The monomer–dimer gas on the body-centred cubic lattice with two types of bond

The infinite body-centred cubic lattice has a site at each integer (r₁,r₂,r₃). Sites that differ by (1,0,0), (0,1,0) or (0,0,1) share a bond of type 1, and those that differ by (1,1,1) share a bond of type 2. Dimers cover bonds, no two sharing a site, with activity z on type 1 and 2z on type 2, where z = 1/2. Bound the pressure p = lim (ln Z)/N per site.

Bounds are rounded outwards (lower ones down, upper ones up), and the gaps between them come from the printed numbers.

By Heilmann–Lieb the matching polynomial's roots are real, with squares x ≤ 4×9 = 36, as a path continues along bonds of total weight at most 9. So p is the mean of g(x) = ½ ln(1 + (1/2)x), whose derivatives alternate in sign. By Godsil, ⟨xᵏ⟩ counts closed walks of length 2k on the tree of self-avoiding paths, each outward step weighted by its activity over z.

From any site, the paths of 1, 2, … steps weigh 10, 86, 742, 6182, 51718, and the closed walks of 2, 4, … steps 10, 10² + 6×9 + 2×2×8 = 186, 10³ + 2×10×86 + 6×9² + 2×2×8² + 742 = 4204, then 104698 and 2763300.
With twelve rings of 4 bonds per cell, of total weight 27, the mean first departs from that on the tree of all non-reversing paths at k = 4: 104914 − 8×27 = 104698.

For k = 0, 1, …, the moments mₖ = ⟨xᵏ⟩ begin 1, 10, 186, 4204, 104698, 2763300, 75801228, 2137245960. The means of (36 − x)xᵏ begin 26, 174, 2492, 46646, 1005828, 23677572.

A Gauss, Radau or Lobatto rule replaces the spectrum by a few weighted nodes with the same moments up to order K, fixing none, one or both ends of x's range as nodes. The others are the roots of a polynomial that is orthogonal under the weight which vanishes at those ends. The rule integrates a Hermite interpolant of g, whose remainder has one sign, so rules with a node at 0 give lower bounds and the others upper bounds.
K = 1: Lobatto gives (13/18) g(0) + (5/18) g(36), so p ≥ 0.408.
   Gauss gives g(10), so p ≤ 0.896.
K = 2: Radau gives (43/93) g(0) + (50/93) g(93/5), so p ≥ 0.626.
   Radau gives (338/381) g(87/13) + (43/381) g(36) ≈ 0.652 + 0.166, so p ≤ 0.818.
K = 3: Lobatto gives 0.3847 g(0) + 0.56044 g(1246/87) + 0.05482 g(36) ≈ 0 + 0.58828 + 0.08071, so p ≥ 0.668.
   Gauss, from the roots of 43x² − 1172x + 3722, gives 0.6822 g(3.670) + 0.31784 g(23.586) ≈ 0.3554 + 0.4051, so p ≤ 0.761.
K = 4: Radau, from the roots of 1861x² − 66259x + 450053, gives 0.2969 g(0) + 0.4968 g(9.137) + 0.2063 g(26.47) ≈ 0 + 0.4265 + 0.2739, so p ≥ 0.700.
   Radau, from the roots of 8629x² − 194797x + 476585, gives 0.6032 g(2.792) + 0.3680 g(19.78) + 0.02875 g(36) ≈ 0.2635 + 0.4394 + 0.0423, so p ≤ 0.746.
K = 5: Lobatto, from the roots of 95317x² − 2938612x + 16533703, gives 0.26224 g(0) + 0.46694 g(7.405) + 0.25504 g(23.42) + 0.015778 g(36) ≈ 0 + 0.361 + 0.324 + 0.023, so p ≥ 0.708.
   Gauss, from the roots of 133609x³ − 5881566x² + 62961837x − 97339330, gives 0.49444 g(1.853) + 0.36262 g(13.91) + 0.14294 g(28.255) ≈ 0.1621 + 0.3760 + 0.1941, so p ≤ 0.733.

Gaps are relative to the last row's midpoint, p ≈ 0.722.
K | p ≥ | p ≤ | gap/p
6 | 0.716 | 0.729 | 1.8%
7 | 0.7182 | 0.7250 | 0.94%
8 | 0.7202 | 0.7239 | 0.51%
9 | 0.7208 | 0.7229 | 0.29%
These rules and 9 exact moments took 1 s. The Mayer series begins 5/2 − 93/8 + 1051/12 − 52349/64 ≈ −739.5, with growing terms. At K = 8, knowing only x ≤ 72 gives p ≤ 0.7245, and having no ceiling p ≤ 0.7250, which multiply the gap by 1.2 and 1.3.

The covered share of the sites is ρ = ⟨zx/(1 + zx)⟩. Its derivatives in x alternate too, and the rules without the top node are Padé approximants. These are the first few.
ρ ≤ 10z/(1 + 10z) ≤ 0.8334
ρ ≥ 50z/(5 + 93z) ≥ 0.4854
ρ ≤ (430z + 3722z²)/(43 + 1172z + 3722z²) ≤ 0.7346
ρ ≥ (18610z + 316444z²)/(1861 + 66259z + 450053z²) ≥ 0.5994
ρ ≤ (1336090z + 33964386z² + 97339330z³)/(133609 + 5881566z + 62961837z² + 97339330z³) ≤ 0.6884
K = 9 gives 0.651 ≤ ρ ≤ 0.662. The Bethe approximation, which ignores rings, gives p ≈ 0.7211, and that is not excluded by the bounds.